Choosing operators to bound an ionization energy: 6 electrons in 5 orbitals of propiolactone with its O1–C2 bond stretched to 1.65 Å

Propiolactone (C₃H₄O₂, SMILES O=C1CCO1, with its heavy atoms numbered from the left), with its O1–C2 bond stretched from 1.19 to 1.65 Å. Bond lengths in Å: C2–O5 1.36. We keep 6 electrons in 5 localized RHF/6-31G orbitals, and freeze the other 32. Filled in the mean field: 1 = σ(C2–O5), 2 = p(O5), 3 = σ(O1–C2). Empty: 4 = p(C2), 5 = σ*(C2–O5).

Let a_p and b_p remove an up and a down electron from orbital p, and E_pq = a_p†a_q + b_p†b_q. Then H = Σ h_pq E_pq + ½ Σ (pq|rs) (E_pq E_rs − δ_qr E_ps) is defined by these rounded integrals, with h_pq = h_qp and (pq|rs) = (qp|rs) = (rs|pq). Any others are set to zero. That can drop small repulsion integrals, apart from their mean field, which we add to h. With that and the rounding, this H is only a model of the active space. Energies are in millihartree.
h11 = −3874, h22 = −3064, h33 = −2675, h44 = −2459, h55 = −2601, h13 = −113, h15 = 183, h24 = 113, h35 = −112
(11|11) = 832, (11|22) = 631, (11|33) = 379, (11|44) = 483, (11|55) = 699, (22|22) = 685, (22|33) = 288, (22|44) = 399, (22|55) = 544, (33|33) = 647, (33|44) = 480, (33|55) = 437, (44|44) = 536, (44|55) = 511, (55|55) = 664
(12|12) = 60, (13|13) = 12, (14|14) = 19, (15|15) = 178, (23|23) = 5, (24|24) = 79, (25|25) = 24, (34|34) = 42, (35|35) = 30, (45|45) = 32
(11|13) = 15, (11|15) = −91, (11|24) = −55, (11|35) = 44, (22|13) = 3, (22|15) = −138, (22|24) = −125, (22|35) = 31, (33|13) = 3, (33|15) = 89, (33|24) = 68, (33|35) = −18, (44|13) = 12, (44|15) = 66, (44|24) = 50, (44|35) = 2, (55|13) = 13, (55|15) = −19, (55|24) = −17, (55|35) = 22
(12|23) = 3, (12|25) = −22, (12|34) = 14, (12|45) = 30, (13|15) = 15, (13|24) = 6, (13|35) = 15, (14|23) = 6, (14|25) = 16, (14|34) = 14, (14|45) = 16, (15|24) = 92, (15|35) = −8, (23|25) = 4, (23|34) = 13, (23|45) = 5, (24|35) = −9, (25|34) = 5, (34|45) = 16

Let E₁ be the lowest energy of this finite-basis H for 6 electrons with total spin 0 (sector 1), and E₂ that for 5 electrons with total spin 1/2 (sector 2), in the same orbitals. To bound E₂ − E₁ we need both energies from both sides. ⟨H⟩ is linear in the moments γ_pq = ⟨E_pq⟩ and Γ(pq|rs) = ⟨E_pq E_rs⟩ − δ_qr γ_ps, the spin-free one- and two-electron reduced density matrices (RDMs). As H is real, we can take the state to be real, with γ_pq = γ_qp and Γ(pq|rs) = Γ(rs|pq) = Γ(qp|sr). Minimizing ⟨H⟩ over all values of the moments that meet a chosen set of necessary conditions is a semidefinite program, and gives a lower bound (the variational 2-RDM method, or bootstrap).

Our operators are the excitations E_pq, the triplet excitations M_pq = √6 b_p†a_q, the singlet pairs S_pq = b_q a_p + b_p a_q, the triplet pairs T_pq = √6 a_q a_p, the hole pairs S† and T†, and c_p = √2 a_p and c†. The square roots only clear fractions. Averaging a state over all directions of its spin leaves γ and Γ unchanged, so we always do so, for trial states too. Then γ and Γ determine the averages of our operators' products. Normal ordering gives
⟨E_pq†E_rs⟩ = δ_pr γ_qs + Γ(qp|rs)
⟨M_pq†M_rs⟩ = 3δ_pr γ_qs − Γ(qp|rs) − 2Γ(qs|rp)
⟨S_pq†S_rs⟩ = Γ(pr|qs) + Γ(ps|qr)
For holes, add 2δ_pq w_rs + 2δ_rs w_pq − δ_ps w_rq − δ_rq w_ps to each Γ(pq|rs), where w = δ − γ.

The N-representability conditions that we impose are:
- Sum rules, two for the number of electrons and one for the total spin: in sector 1, Σ γ_pp = 6, Σ_r Γ(pq|rr) = 5γ_pq and Σ_r Γ(pr|rq) = −γ_pq, and in sector 2, Σ γ_pp = 5, Σ_r Γ(pq|rr) = 4γ_pq and Σ Γ(pq|qp) = −4.
- Box bounds: 0 ≤ γ_pp ≤ 2, 0 ≤ Γ(pp|qq) ≤ 4, and any other γ is within ±1 and Γ within ±2.
- ⟨A†A⟩ ≥ 0 for each single operator A above.
- The square O†O has ⟨O†O⟩ ≥ 0 for every real combination O of the operators in a chosen basis, so that their moment matrix ⟨A†B⟩ is positive semidefinite. It has a block for each type of operator, and the constant 1 counts as type E. Complete blocks give the P (S, T), Q (S†, T†) and G (E, M) conditions.

This H is small enough to diagonalize, so we do that first. To make a trial state for each sector, we take the main kets of its exact lowest state, and optimize and round their amplitudes. Each trial state, which we don't normalize, gives an upper bound. In its kets, pq creates the singlet pair a_p†b_q† + a_q†b_p†, pp creates a_p†b_p†, and a lone p creates a_p†.
ψ₁ = 500|11 22 33⟩ − 36|11 33 44⟩ − 36|22 33 55⟩ + 25|11 24 33⟩ − 20|15 24 33⟩ − 18|11 22 44⟩ − 7|11 22 55⟩ − 7|11 33 55⟩ + 7|12 33 45⟩ + 6|11 24 35⟩ + 6|15 33 44⟩ + 4|13 22 44⟩ − 4|22 33 44⟩ − 3|13 22 55⟩ + 3|24 33 55⟩ + 3|33 44 55⟩
Its energy is U₁ ≈ −12061.644, and its correlation energy, counted from its first ket, is 38. The orbitals hold 1.98, 1.97, 2.00, 0.03 and 0.02 electrons.

ψ₂ = 100|11 33 2⟩ − 15|11 33 4⟩ − 6|15 33 2⟩ − 6|33 55 2⟩ + 5|11 35 2⟩ − 5|11 44 2⟩ + 2|11 22 4⟩ − 2|11 55 2⟩ + 2|12 33 5⟩ + 2|33 55 4⟩ + |22 34 1⟩ + |33 45 1⟩
Its energy is U₂ ≈ −11475.079, and its correlation energy, counted from the determinant of its most occupied natural orbitals, is 17.7. The orbitals hold 1.98, 0.98, 1.99, 0.03 and 0.02 electrons. We also solve each sector with complete blocks beforehand, and use those bounds and the exact energies to decide when to stop.

Each sector's gap is its U minus its lower bound, a gain is a rise of that bound, and the window on E₂ − E₁ is the sum of the two gaps. We use one basis for both sectors. We start with the operators that come nearest to annihilating ψ₁:
Block E: all but the constant, E11, E22, E33, E41, E42, E43, E51, E52 and E53
Block M: all but M41, M42, M43, M51, M52 and M53
Block S: all but S11, S12, S13, S22, S23 and S33
Block S†: all but S44†, S45† and S55†
Block T: all but T12, T13 and T23
Block T†: all but T45†
Block c: c4, c5
Block c†: c1†, c2†, c3†
The bounds are then −13350 and −12846.

At each step we look for single operators or groups of up to three that would rule out either sector's minimizer, and shortlist them by cheap estimates that use the trial states. We try each candidate by solving both sectors again, and keep the one that narrows the window most per operator. Those that we show or work through are picked afterwards: the winner, the best for each sector alone, and a sample that favours the better ones. We give each with the lowest eigenvalue that its block would have at each sector's minimizer. It can gain only where that is negative. Choices are made before rounding, and ties or very near ties are broken arbitrarily. Gains, losses and computed bounds follow from the rounded gaps, so a very small gain or loss shows as zero. Moments, matrix entries, weights and other diagnostics are each rounded from unrounded values, so they can disagree in the last digits, or show as zero when small. Numbers are computed in floating point unless they are called proved. Proved bounds are rounded outwards, and their differences come from the printed numbers. By the minimizer we mean the optimal moments, taken near their analytic centre if they aren't unique.

The dual solution is a certificate: it writes ⟨H⟩ as the bound plus nonnegative terms, such as weighted squares. A term's slack is its value in ψ, so the slacks add up to the gap and show where the bound, or ψ, falls short. In a tight certificate, an operator's square can therefore have a large weight only if the operator nearly annihilates ψ. A certificate's split into squares isn't unique, so squares that we quote in different places can come from different splits.

Step 1. The gaps are 1288 and 1371. We try 21 candidates, and show 6.
Sector 2. Terms with most slack, taking at most one from each block: 184(2 + Γ(15|24)) has 366; 178(2 + Γ(15|15)) has 335; 79(2 + Γ(24|24)) has 158.
The minimizer in sector 2 has Γ(24|35) = 2 (0.00 in ψ₂; coefficient −18 in ⟨H⟩, counting every term with this moment), Γ(15|24) = −2 (−0.01 in ψ₂; coefficient 184 in ⟨H⟩), γ22 = 1.04, γ55 = 0.08, Γ(15|51) = −0.02, Γ(15|53) = −0.02, Γ(24|42) = 0.00 and Γ(35|53) = −0.04. For O = E42 + 0.8 E15 − 0.8 E35,
⟨O†O⟩ = [γ22 + Γ(24|42)] + 0.64[γ55 + Γ(15|51)] + 0.64[γ55 + Γ(35|53)] + 1.6Γ(15|24) − 1.6Γ(24|35) − 1.28Γ(15|53) = 1.04 + 0.04 + 0.03 − 3.20 − 3.20 + 0.03 = −5.26, against 1.0 in ψ₂.
add | eigenvalue in sector 1 | in sector 2 | gain in sector 1 | in sector 2
E33, E42, E51 | −5.2 | −4.3 | 899 | 841
E42 | −2.7 | −2.9 | 523 | 486
E51 | −2.9 | −2.6 | 665 | 548
M41 | −8.6 | −7.9 | 352 | 275
S44† | −6.5 | −6.4 | 328 | 313
S55† | −6.7 | −6.3 | 481 | 448
We keep E51, which moves an electron from σ(C2–O5) to σ*(C2–O5). The new certificate in sector 1 has E51 in the square of E24 + 0.97 E15 + 0.51 E51 + 0.49 E44 + …, with weight 179, and its cross terms with E51 supply all of the coefficient 178 of Γ(15|15) in ⟨H⟩.

Step 2. The gaps are 623 and 823. We try 18 candidates, and show 6.
Sector 1. Slack in each block or other part of the certificate, leaving out any that rounds to zero: box bounds 550, E 58, M 4, S† 7, T† 4.
Sector 1. Terms with most slack: 79(2 + Γ(24|24)) has 147; 42(2 + Γ(34|34)) has 81.
The minimizer in sector 2 has Γ(14|14) = −2 (0.00 in ψ₂; coefficient 19 in ⟨H⟩), Γ(34|34) = −2 (−0.10 in ψ₂; coefficient 42 in ⟨H⟩), γ44 = 0.97 (0.03 in ψ₂), γ11 = 1.89, γ33 = 1.11, Γ(11|11) = 1.78, Γ(13|13) = 0.00, Γ(33|33) = 0.24 and Γ(44|44) = 0.22. For O = S44† + 0.7 S11† + 0.7 S33†,
⟨O†O⟩ = [4 − 4γ44 + 2Γ(44|44)] + 0.49[4 − 4γ11 + 2Γ(11|11)] + 0.49[4 − 4γ33 + 2Γ(33|33)] + 2.8Γ(14|14) + 2.8Γ(34|34) + 1.96Γ(13|13) = 0.56 + 0.00 + 0.02 − 5.60 − 5.60 + 0.00 = −10.62, against 3.7 in ψ₂.
add | eigenvalue 1 | eigenvalue 2 | gain 1 | gain 2
E42 | −2.2 | −2.4 | 230 | 282
E52 | −2.8 | −3.0 | 131 | 124
M42 | −6.8 | −8.6 | 224 | 243
M52 | −5.6 | −7.1 | 159 | 191
S13, S22, S33 | −7.1 | −8.3 | 370 | 436
S44† | −6.8 | −7.9 | 317 | 312
We keep S44†, which puts a singlet pair into p(C2).

Step 3. The gaps are 306 and 511. We try 15 candidates, and show 8.
Sector 2. Terms with most slack: the square of E24 + 0.97 E15 + 0.88 E51 + 0.34 E44 + … with weight 105 has 144; 32(2 + Γ(14|25)) has 64.
The minimizer in sector 2 has Γ(25|25) = −2 (0.00 in ψ₂; coefficient 24 in ⟨H⟩), Γ(22|22) = 0 and Γ(55|55) = 0.11. For O = S22 + S55,
⟨O†O⟩ = 2Γ(22|22) + 2Γ(55|55) + 4Γ(25|25) = 0.00 + 0.22 − 8.00 = −7.78, against 0.02 in ψ₂.
add | eigenvalue 1 | eigenvalue 2 | gain 1 | gain 2
M41 | −2.0 | −3.0 | 93 | 116
M42 | −3.7 | −5.6 | 84 | 108
M52 | −5.2 | −6.6 | 157 | 183
M53 | −4.0 | −4.6 | 67 | 81
S12 | −2.1 | −2.9 | 83 | 98
S22 | −2.9 | −4.3 | 47 | 111
S33 | −2.5 | −3.2 | 55 | 59
T45† | −2.4 | −2.1 | 73 | 58
We keep M52, which moves an electron from p(O5) to σ*(C2–O5) and flips its spin. The new certificate in sector 2 has M52 in the square of M14 − 0.48 M52 + 0.3 M54 − 0.28 M34 + …, with weight 33, and its cross terms with M52 supply all of the coefficient 32 of Γ(14|25) in ⟨H⟩.

Step 4. The gaps are 149.0 and 328. We try 17 candidates, and show 7.
Sector 1. The off-diagonal moments that lower the minimizer's energy most, relative to ψ₁, are Γ(15|24) = −0.51 (−0.18 in ψ₁; coefficient 184 in ⟨H⟩), Γ(35|35) = −2 (−0.03 in ψ₁; coefficient 30 in ⟨H⟩) and Γ(15|22) = 0.18 (−0.01 in ψ₁; coefficient −276 in ⟨H⟩).
Sector 2. Terms with most slack: the square of E15 + 0.67 E24 + 0.6 E51 + 0.27 E44 + … with weight 150 has 92; 30(2 + Γ(35|35)) has 59; 19(2 + Γ(25|34)) has 38.
Sector 2. Off the diagonal, the energy is lowered most by Γ(15|24) = −1.13 (−0.01 in ψ₂; coefficient 184 in ⟨H⟩), Γ(22|24) = 0.77 (0.00 in ψ₂; coefficient −250 in ⟨H⟩) and Γ(11|24) = 0.80 (−0.28 in ψ₂; coefficient −110 in ⟨H⟩).
The minimizer in sector 1 has Γ(25|34) = −2 (−0.02 in ψ₁; coefficient 10 in ⟨H⟩), Γ(22|33) = 3.72, Γ(23|32) = −1.85, Γ(24|35) = 1.23, Γ(44|55) = 0.05 and Γ(45|54) = −0.01. For O = S45 + 0.4 S23,
⟨O†O⟩ = [Γ(44|55) + Γ(45|54)] + 0.16[Γ(22|33) + Γ(23|32)] + 0.8[Γ(24|35) + Γ(25|34)] = 0.04 + 0.30 − 0.62 = −0.28, against 0.34 in ψ₁.
add | eigenvalue 1 | eigenvalue 2 | gain 1 | gain 2
E22 | −0.086 | −0.67 | 6.6 | 30
E43 | −1.3 | −1.5 | 37.2 | 36
E53 | −1.5 | −1.8 | 92.3 | 102
S22 | −0.00078 | −1.2 | 0.0 | 39
S23 | −0.28 | −0.26 | 17.2 | 16
S55† | −2.5 | −2.7 | 62.7 | 81
T23 | −1.5 | −2.3 | 33.1 | 34
We keep E53, which moves an electron from σ(O1–C2) to σ*(C2–O5).

Step 5. The gaps are 56.7 and 225.6. We try 22 candidates, and show 6.
The minimizer in sector 2 has Γ(15|24) = −0.96 (−0.01 in ψ₂; coefficient 184 in ⟨H⟩), γ22 = 0.99, γ55 = 0.14, Γ(15|51) = 0.01 and Γ(24|42) = 0.28. For O = E15 + 0.6 E42,
⟨O†O⟩ = [γ55 + Γ(15|51)] + 0.36[γ22 + Γ(24|42)] + 1.2Γ(15|24) = 0.15 + 0.46 − 1.15 = −0.54, against 0.36 in ψ₂.
add | eigenvalue 1 | eigenvalue 2 | gain 1 | gain 2
E22, E33 | −0.073 | −1.1 | 9.1 | 139.9
E33 | −0.042 | −0.31 | 2.9 | 21.6
E42 | −0.16 | −0.58 | 22.9 | 51.9
M42 | −0.44 | −1.9 | 4.4 | 13.6
S22 | −0.0038 | −1.2 | 0.0 | 35.8
T12 | −0.052 | −1.0 | 0.2 | 6.1
We keep E42, which moves an electron from p(O5) to p(C2).

Step 6. The gaps are 33.8 and 173.7. We try 24 candidates, and show 8.
The minimizer in sector 2 has Γ(14|25) = −0.77 (−0.01 in ψ₂; coefficient 32 in ⟨H⟩), γ22 = 1.14, γ44 = 0.23, Γ(14|41) = −0.15 and Γ(25|52) = −0.01. For O = E14 + 0.5 E52,
⟨O†O⟩ = [γ44 + Γ(14|41)] + 0.25[γ22 + Γ(25|52)] + Γ(14|25) = 0.08 + 0.28 − 0.77 = −0.41, against 0.23 in ψ₂.
add | eigenvalue 1 | eigenvalue 2 | gain 1 | gain 2
E22, E33 | −0.023 | −0.73 | 5.0 | 132.7
E41 | −0.13 | −0.34 | 5.9 | 11.1
E52 | −0.19 | −0.39 | 7.5 | 8.3
M41 | −0.074 | −0.15 | 3.4 | 3.7
S11, S33 | −0.20 | −0.25 | 10.6 | 8.9
S12 | −0.14 | −0.37 | 4.8 | 9.5
S55† | −0.20 | −0.39 | 14.9 | 32.3
T45† | −0.077 | −0.17 | 3.9 | 9.2
We keep E22 and E33. To see why E22 and E33 go together, note that E22|11 33 2⟩ = 0.5 E33|11 33 2⟩. So this ket of ψ₂ is annihilated by E22 − 0.5 E33. Its square averages to 0.028 in ψ₂, against 1.0 for E22 alone. The new certificate in sector 2 has E33 in the square of E15 + 0.64 E24 − 0.47 E22 + 0.37 E33 + 0.22 E42 + …, with weight 214, and its cross terms with E33 supply all of the coefficient 136 of Γ(24|33) in ⟨H⟩.

Step 7. The gaps are 28.77 and 41.0. We try 20 candidates, and show 9.
Sector 2. Slack by part: E 20.9, M 9.4, S 1.5, S† 7.6, T 1.5, T† 0.1.
Sector 2. Terms with most slack: the square of E15 − 0.22 E22 + 0.21 E24 + 0.21 E51 + … with weight 424 has 14; the square of S13† + 0.87 S33† + 0.86 S11† + 0.55 S22† + … with weight 34 has 5; the square of M14 − 0.46 M54 + 0.31 M34 + 0.25 M25 + … with weight 70 has 5.
The minimizer in sector 2 has Γ(15|15) = −0.37 (−0.12 in ψ₂; coefficient 178 in ⟨H⟩), Γ(11|11) = 1.895 (1.97 in ψ₂), γ11 = 1.947, γ55 = 0.05 and Γ(55|55) = 0.00. For O = S11† + 0.2 S55†,
⟨O†O⟩ = [4 − 4γ11 + 2Γ(11|11)] + 0.04[4 − 4γ55 + 2Γ(55|55)] + 0.8Γ(15|15) = 0.002 + 0.152 − 0.296 = −0.142, against 0.076 in ψ₂.
add | eigenvalue 1 | eigenvalue 2 | gain 1 | gain 2
1 | −0.0026 | −0.012 | 1.96 | 4.8
E11 | −0.016 | −0.053 | 1.96 | 4.8
E52 | −0.15 | −0.23 | 6.70 | 6.4
M42 | −0.27 | −0.34 | 8.51 | 5.1
S11, S33 | −0.18 | −0.22 | 11.40 | 11.3
S12 | −0.11 | −0.10 | 3.83 | 1.6
S45† | −0.19 | −0.14 | 10.64 | 6.4
S55† | −0.18 | −0.23 | 15.29 | 16.6
T45† | −0.049 | −0.0033 | 2.30 | 0.0
We keep S55†, which puts a singlet pair into σ*(C2–O5). The new certificate in sector 2 has S55† in the square of S11† − 0.56 S15† + 0.32 S33† + 0.16 S55† + …, with weight 137, and its cross terms with S55† supply 90 of the coefficient 178 of Γ(15|15) in ⟨H⟩.

Step 8. The gaps are 13.48 and 24.41. We try 20 candidates, and show 9.
Sector 1. Slack by part: E 2.6, M 6.6, S† 3.8, T† 0.5.
Sector 1. Terms with most slack: the square of M14 + 0.31 M34 + 0.12 M12 − 0.11 M52 + … with weight 140 has 3.7; the square of S11† + 0.78 S33† + 0.67 S13† + 0.34 S22† + … with weight 88 has 1.5.
The minimizer in sector 2 has Γ(15|15) = −0.21 (−0.12 in ψ₂; coefficient 178 in ⟨H⟩), Γ(11|11) = 1.95 and Γ(55|55) = 0.005. For O = S55 + 0.1 S11,
⟨O†O⟩ = 2Γ(55|55) + 0.02Γ(11|11) + 0.4Γ(15|15) = 0.010 + 0.039 − 0.084 = −0.035, against 0.0081 in ψ₂.
add | eigenvalue 1 | eigenvalue 2 | gain 1 | gain 2
1 | −0.0010 | −0.0053 | 0.35 | 1.03
E41 | −0.050 | −0.062 | 2.29 | 2.32
E52 | −0.16 | −0.20 | 4.60 | 3.87
M42 | −0.21 | −0.27 | 3.82 | 3.66
M43 | −0.028 | −0.060 | 1.77 | 3.18
S11 | −0.040 | −0.042 | 2.07 | 2.23
S12 | −0.071 | −0.089 | 2.26 | 1.60
S45† | −0.15 | −0.11 | 9.26 | 5.40
T45† | −0.085 | −0.0079 | 2.90 | 0.04
We keep S45†, which puts a singlet pair into p(C2) and σ*(C2–O5). Note that S12†|15 24 33⟩ = S45†|11 22 33⟩ and S12†|12 33 45⟩ = −2 S45†|11 22 33⟩. In ψ₁, |15 24 33⟩, |12 33 45⟩ and |11 22 33⟩ have amplitudes −20, 7 and 500, so they cancel in S12† + 0.068 S45†. Its square averages to 0.00054 in ψ₁, against 0.0094 for S12† alone. The new certificate in sector 1 has S45† in the square of S12† + 0.32 S23† − 0.17 S14† + 0.06 S45† + …, with weight 250, and its cross terms with S45† supply all of the coefficient 32 of Γ(14|25) in ⟨H⟩.

Step 9. The gaps are 4.22 and 19.01. We try 18 candidates, and show 8.
The minimizer in sector 2 has Γ(15|15) = −0.19 (−0.12 in ψ₂; coefficient 178 in ⟨H⟩). For A = M15, B = M51 and C = M22,
⟨A†A⟩ = 3γ55 − 2Γ(11|55) − Γ(15|51) = 0.054
⟨A†B⟩ = −3Γ(15|15) = 0.582, ⟨B†B⟩ = 3γ11 − 2Γ(11|55) − Γ(15|51) = 5.86
⟨A†C⟩ = −2Γ(12|25) − Γ(15|22) = −0.16, ⟨B†C⟩ = −2Γ(12|25) − Γ(15|22) = −0.16, ⟨C†C⟩ = 3γ22 − 3Γ(22|22) = 2.85
So O = A − 0.1B + 0.05C has ⟨O†O⟩ = −0.011, against 0.013 in ψ₂.
add | eigenvalue 1 | eigenvalue 2 | gain 1 | gain 2
1 | −0.00061 | −0.0078 | 0.16 | 2.68
E11 | −0.0027 | −0.023 | 0.16 | 2.68
E43 | −0.0073 | −0.041 | 0.44 | 1.61
M51 | −0.015 | −0.030 | 0.74 | 1.51
M53 | −0.0023 | −0.0095 | 0.06 | 0.17
S11 | −0.018 | −0.040 | 0.62 | 2.22
S11, S22, S33 | −0.033 | −0.17 | 1.28 | 4.01
S23 | 0.0034 | −0.024 | 0.00 | 0.97
We keep the constant.

Step 10. The gaps are 4.06 and 16.33. We try 20 candidates, and show 6.
The minimizer in sector 2 has Γ(15|15) = −0.17 (−0.12 in ψ₂; coefficient 178 in ⟨H⟩) and Γ(12|25) = 0.15 (0.09 in ψ₂; coefficient −44 in ⟨H⟩). For A = M15, B = M51 and C = M22,
⟨A†A⟩ = 3γ55 − 2Γ(11|55) − Γ(15|51) = 0.031
⟨A†B⟩ = −3Γ(15|15) = 0.52, ⟨B†B⟩ = 3γ11 − 2Γ(11|55) − Γ(15|51) = 5.85
⟨A†C⟩ = −2Γ(12|25) − Γ(15|22) = −0.17, ⟨B†C⟩ = −2Γ(12|25) − Γ(15|22) = −0.17, ⟨C†C⟩ = 3γ22 − 3Γ(22|22) = 2.86
So O = A − 0.1B + 0.05C has ⟨O†O⟩ = −0.023, against 0.013 in ψ₂.
add | eigenvalue 1 | eigenvalue 2 | gain 1 | gain 2
M41 | −0.0066 | −0.0089 | 0.21 | 0.07
M51 | −0.012 | −0.034 | 0.79 | 2.50
S11, S22 | −0.024 | −0.14 | 0.90 | 2.33
S11, S22, S33 | −0.031 | −0.16 | 1.20 | 3.12
S22 | −0.0062 | −0.13 | 0.09 | 0.77
S23 | 0.0039 | −0.022 | 0.00 | 0.50
We keep M51, which moves an electron from σ(C2–O5) to σ*(C2–O5) and flips its spin. Note that M15|33 55 2⟩ = −M51|11 33 2⟩. These kets have amplitudes −6 and 100 in ψ₂, so they cancel in M15 − 0.06 M51. Its square averages to 0.0022 in ψ₂, against 0.024 for M15 alone. The new certificate in sector 2 has M51 in the square of M15 − 0.26 M55 + 0.12 M24 − 0.11 M51 + …, with weight 128, and its cross terms with M51 supply 83 of the coefficient 178 of Γ(15|15) in ⟨H⟩.

Step 11. The gaps are 3.27 and 13.83. We try 20 candidates, and show 7.
Sector 2. Slack by part: E 4.6, M 3.0, S 0.3, S† 5.5, T† 0.4.
Sector 2. Terms with most slack: the square of S33† + 0.87 S13† + 0.86 S22† + 0.58 S11† + … with weight 46 has 3.4; the square of E15 + 0.44 E24 + 0.31 E33 + 0.27 E44 + … with weight 347 has 2.0; the square of M13 − 0.6 M55 + 0.51 M33 + 0.39 M31 + … with weight 41 has 1.2.
The minimizer in sector 2 has Γ(25|34) = −0.131 (0.00 in ψ₂; coefficient 10 in ⟨H⟩), Γ(34|34) = −0.145 (−0.10 in ψ₂; coefficient 42 in ⟨H⟩), γ22 = 1.01, γ33 = 1.95, γ44 = 0.038, Γ(25|43) = 0.00, Γ(25|52) = −0.03 and Γ(34|43) = −0.025. For O = E34 + 0.1 E43 + 0.1 E52,
⟨O†O⟩ = [γ44 + Γ(34|43)] + 0.01[γ33 + Γ(34|43)] + 0.01[γ22 + Γ(25|52)] + 0.2Γ(34|34) + 0.2Γ(25|34) + 0.02Γ(25|43) = 0.0130 + 0.0193 + 0.0098 − 0.0290 − 0.0262 + 0.0000 = −0.0131, against 0.016 in ψ₂.
add | eigenvalue 1 | eigenvalue 2 | gain 1 | gain 2
E43 | −0.0038 | −0.029 | 0.22 | 1.38
E43, E52 | −0.0057 | −0.049 | 0.50 | 1.79
M43 | −0.00045 | −0.023 | 0.01 | 0.65
M53 | −0.0012 | −0.0078 | 0.04 | 0.33
S22 | −0.0014 | −0.17 | 0.01 | 1.10
S33 | −0.00015 | −0.0054 | 0.00 | 0.09
T13 | 0.0031 | −0.0011 | 0.00 | 0.00
We keep E43, which moves an electron from σ(O1–C2) to p(C2). The new certificate in sector 2 has E43 in the square of E12 + 0.99 E14 + 0.93 E34 + 0.75 E25 + 0.14 E43 + …, with weight 31, and its cross terms with E43 supply 6.4 of the coefficient 10 of Γ(25|34) in ⟨H⟩.

Step 12. The gaps are 3.05 and 12.45. We try 19 candidates, and show 8.
The minimizer in sector 2 has Γ(24|24) = −0.09 (0.00 in ψ₂; coefficient 79 in ⟨H⟩) and Γ(44|44) = 0.025 (0.005 in ψ₂). For A = M44, B = M24, C = M42 and D = M22,
⟨A†A⟩ = 3γ44 − 3Γ(44|44) = 0.031
⟨A†B⟩ = −3Γ(24|44) = 0.001, ⟨B†B⟩ = 3γ44 − 2Γ(22|44) − Γ(24|42) = 0.076
⟨A†C⟩ = 3γ24 − 3Γ(24|44) = −0.304, ⟨B†C⟩ = −3Γ(24|24) = 0.273, ⟨C†C⟩ = 3γ22 − 2Γ(22|44) − Γ(24|42) = 2.99
⟨A†D⟩ = −Γ(22|44) − 2Γ(24|42) = −0.02, ⟨B†D⟩ = 3γ24 − 3Γ(22|24) = −0.33, ⟨C†D⟩ = −3Γ(22|24) = −0.02, ⟨D†D⟩ = 3γ22 − 3Γ(22|22) = 2.88
So O = A − 0.8B + 0.2C − 0.1D has ⟨O†O⟩ = −0.031, against 0.024 in ψ₂.
add | eigenvalue 1 | eigenvalue 2 | gain 1 | gain 2
E41 | −0.0042 | −0.010 | 0.39 | 0.67
M42 | −0.0071 | −0.043 | 0.27 | 0.86
M43 | −0.000029 | −0.014 | 0.00 | 0.40
S11, S33 | −0.015 | −0.014 | 0.42 | 0.25
S12 | 0.0034 | −0.010 | 0.00 | 0.21
S22 | −0.00082 | −0.15 | 0.00 | 1.08
S23 | 0.0034 | −0.0080 | 0.00 | 0.18
T45† | −0.0064 | −0.00010 | 0.31 | 0.00
We keep M42, which moves an electron from p(O5) to p(C2) and flips its spin. Note that M44|11 33 4⟩ = M42|11 33 2⟩. These kets have amplitudes −15 and 100 in ψ₂, so they cancel in M44 + 0.15 M42. Its square averages to 0.0040 in ψ₂, against 0.068 for M44 alone. The new certificate in sector 2 has M42 in the square of M15 + 0.46 M24 + 0.4 M11 − 0.37 M44 − 0.09 M42 + …, with weight 37, and its cross terms with M42 supply 14 of the coefficient 32 of Γ(14|25) in ⟨H⟩.

Step 13. The gaps are 2.775 and 11.59. We try 17 candidates, and show 10.
Sector 1. Slack by part: E 1.04, M 0.71, S† 0.54, T† 0.49.
The minimizer in sector 2 has Γ(14|14) = −0.07 (0.00 in ψ₂; coefficient 19 in ⟨H⟩) and Γ(14|34) = −0.08 (0.00 in ψ₂; coefficient 28 in ⟨H⟩). For A = M14, B = M45, C = M34 and D = M41,
⟨A†A⟩ = 3γ44 − 2Γ(11|44) − Γ(14|41) = 0.017
⟨A†B⟩ = −3Γ(14|54) = 0.008, ⟨B†B⟩ = 3γ55 − 2Γ(44|55) − Γ(45|54) = 0.066
⟨A†C⟩ = −2Γ(13|44) − Γ(14|43) = 0.003, ⟨B†C⟩ = −3Γ(34|54) = 0.017, ⟨C†C⟩ = 3γ44 − 2Γ(33|44) − Γ(34|43) = 0.062
⟨A†D⟩ = −3Γ(14|14) = 0.207, ⟨B†D⟩ = 3γ15 − Γ(14|45) − 2Γ(15|44) = −0.41, ⟨C†D⟩ = −3Γ(14|34) = 0.25, ⟨D†D⟩ = 3γ11 − 2Γ(11|44) − Γ(14|41) = 5.84
So O = A − 0.8B + 0.5C − 0.1D has ⟨O†O⟩ = −0.022, against 0.037 in ψ₂.
add | eigenvalue 1 | eigenvalue 2 | gain 1 | gain 2
E41 | −0.0044 | −0.0093 | 0.395 | 0.70
M41 | −0.010 | −0.030 | 0.288 | 0.44
M53 | −0.0017 | −0.011 | 0.044 | 0.48
S11 | −0.0092 | −0.0071 | 0.146 | 0.07
S11, S22 | −0.018 | −0.14 | 0.388 | 1.42
S11, S22, S33 | −0.027 | −0.16 | 0.710 | 1.71
S11, S33 | −0.016 | −0.019 | 0.368 | 0.34
S22 | −0.0014 | −0.13 | 0.005 | 1.05
S33 | −0.00030 | −0.0053 | 0.000 | 0.12
T45† | −0.0053 | −0.0010 | 0.194 | 0.00
We keep E41, which moves an electron from σ(C2–O5) to p(C2). The new certificate in sector 2 has E41 in the square of E34 + 0.73 E14 + 0.45 E12 + 0.07 E41 + …, with weight 67, and its cross terms with E41 supply 6.5 of the coefficient 19 of Γ(14|14) in ⟨H⟩.

Step 14. The gaps are 2.380 and 10.89. We try 16 candidates, and show 8.
The minimizer in sector 1 has Γ(35|35) = −0.058 (−0.027 in ψ₁; coefficient 30 in ⟨H⟩), Γ(25|25) = −0.051 (−0.027 in ψ₁; coefficient 24 in ⟨H⟩), Γ(15|15) = −0.147 (−0.140 in ψ₁; coefficient 178 in ⟨H⟩), Γ(11|11) = 1.97, Γ(12|12) = 0.01, Γ(13|13) = 0.01, Γ(22|22) = 1.96, Γ(23|23) = 0.01, Γ(33|33) = 1.99 and Γ(55|55) = 0.0105. For O = S55 + 0.07 S11 + 0.03 S22 + 0.03 S33,
⟨O†O⟩ = 2Γ(55|55) + 0.0098Γ(11|11) + 0.0018Γ(22|22) + 0.0018Γ(33|33) + 0.28Γ(15|15) + 0.12Γ(25|25) + 0.12Γ(35|35) + 0.0084Γ(12|12) + 0.0084Γ(13|13) + 0.0036Γ(23|23) = 0.0474 (diagonal) − 0.0540 (cross terms) = −0.0066, against 0.0032 in ψ₁.
add | eigenvalue 1 | eigenvalue 2 | gain 1 | gain 2
E52 | −0.0022 | −0.0066 | 0.149 | 0.25
M41 | −0.0075 | −0.015 | 0.242 | 0.19
S11, S22 | −0.020 | −0.15 | 0.559 | 1.26
S11, S22, S33 | −0.029 | −0.16 | 0.914 | 1.64
S13 | 0.0042 | −0.00017 | 0.000 | 0.00
S22 | −0.0052 | −0.14 | 0.062 | 1.18
S22, S33 | −0.014 | −0.15 | 0.324 | 1.42
S23 | 0.0043 | −0.0049 | 0.000 | 0.09
We keep S22, which takes a singlet pair from p(O5).

Step 15. The gaps are 2.318 and 9.71. We try 13 candidates, and show 8.
The minimizer in sector 1 has Γ(45|45) = −0.0022 (0.004 in ψ₁; coefficient 32 in ⟨H⟩), Γ(25|25) = −0.045 (−0.027 in ψ₁; coefficient 24 in ⟨H⟩), Γ(11|11) = 1.97, Γ(12|12) = 0.01, Γ(14|14) = −0.034, Γ(15|15) = −0.147, Γ(22|22) = 1.96, Γ(24|24) = −0.151, Γ(44|44) = 0.016 and Γ(55|55) = 0.0103. For O = S55 + 0.7 S44 + 0.1 S11 + 0.1 S22,
⟨O†O⟩ = 2Γ(55|55) + 0.98Γ(44|44) + 0.02Γ(11|11) + 0.02Γ(22|22) + 2.8Γ(45|45) + 0.4Γ(15|15) + 0.4Γ(25|25) + 0.28Γ(14|14) + 0.28Γ(24|24) + 0.04Γ(12|12) = 0.115 (diagonal) − 0.134 (cross terms) = −0.019, against 0.015 in ψ₁.
add | eigenvalue 1 | eigenvalue 2 | gain 1 | gain 2
E52 | −0.0017 | −0.0019 | 0.097 | 0.04
M41 | −0.0059 | −0.016 | 0.180 | 0.16
M53 | −0.0018 | −0.0084 | 0.036 | 0.28
S11 | −0.015 | −0.0086 | 0.497 | 0.08
S11, S33 | −0.025 | −0.028 | 0.852 | 0.46
S23 | 0 | −0.0047 | 0.000 | 0.07
T23 | 0.0046 | −0.00061 | 0.000 | 0.00
T45† | −0.0020 | 0 | 0.041 | 0.00
We keep S11 and S33.

With 17 operators added, the gaps are 1.466 and 9.25. We stop here, because little is left to gain in this way. Complete blocks would leave 1.358 and 8.36. This is what each of the earlier choices is now worth:
operators | loss in sector 1 if removed | in sector 2
E51 | 21.49 | 11.15
S44† | 2.62 | 2.08
M52 | 0.011 | 0.12
E53 | 0.679 | 0.29
E42 | 24.94 | 26.6
E22, E33 | 2.49 | 86.8
S55† | 2.31 | 1.29
S45† | 0.543 | 0.52
1 | 0.099 | 2.80
M51 | 0.628 | 1.83
E43 | 0.611 | 1.04
M42 | 0.450 | 0.65
E41 | 0.599 | 0.63
S22 | 0.398 | 1.34

The sum-of-squares certificate for the conditions that we chose, rounded to rational numbers and verified in exact arithmetic, proves E₁ ≥ −12063.111. These are some of its main squares:
weight | operator | slack
557 | E15 + 0.23 E33 + 0.23 E24 − 0.35 + … | 0.33
121 | E24 + 0.32 E33 + 0.29 E44 − 0.89 + … | 0.12
112 | S11† + 0.25 S22† − 0.14 S15† − 0.09 S24† + … | 0.03
104 | M55 + 0.9 M11 + 0.8 M44 + 0.76 M22 + … | 0.11
Since E15 puts an electron into the nearly full σ(C2–O5), it nearly annihilates ψ₁, and its square averages to only 0.028 there.

The sum-of-squares certificate for the conditions that we chose, rounded to rational numbers and verified in exact arithmetic, proves E₂ ≥ −11484.34. These are some of its main squares:
weight | operator | slack
499 | E15 − 0.19 E35 − 0.19 E22 + 0.18 E33 + … | 1.5
306 | E44 + 0.91 E33 + 0.59 E22 − 2.38 + … | 0.8
138 | M15 + 0.19 M11 − 0.09 M51 − 0.08 M13 + … | 0.6
77 | S22† − 0.27 S24† − 0.2 S15† + 0.18 S11† + … | 0.3
Since E15 puts an electron into the nearly full σ(C2–O5), it nearly annihilates ψ₂, and its square averages to only 0.026 there.

With the trial states, we have proved −12063.12 ≤ E₁ ≤ −12061.64 and −11484.34 ≤ E₂ ≤ −11475.07, and so 577.30 ≤ E₂ − E₁ ≤ 588.05. In particular, sector 1 is the lower. This holds for this rounded H, and is not a bound for the real molecule. Our earlier diagonalization gave E₂ − E₁ ≈ 585.66.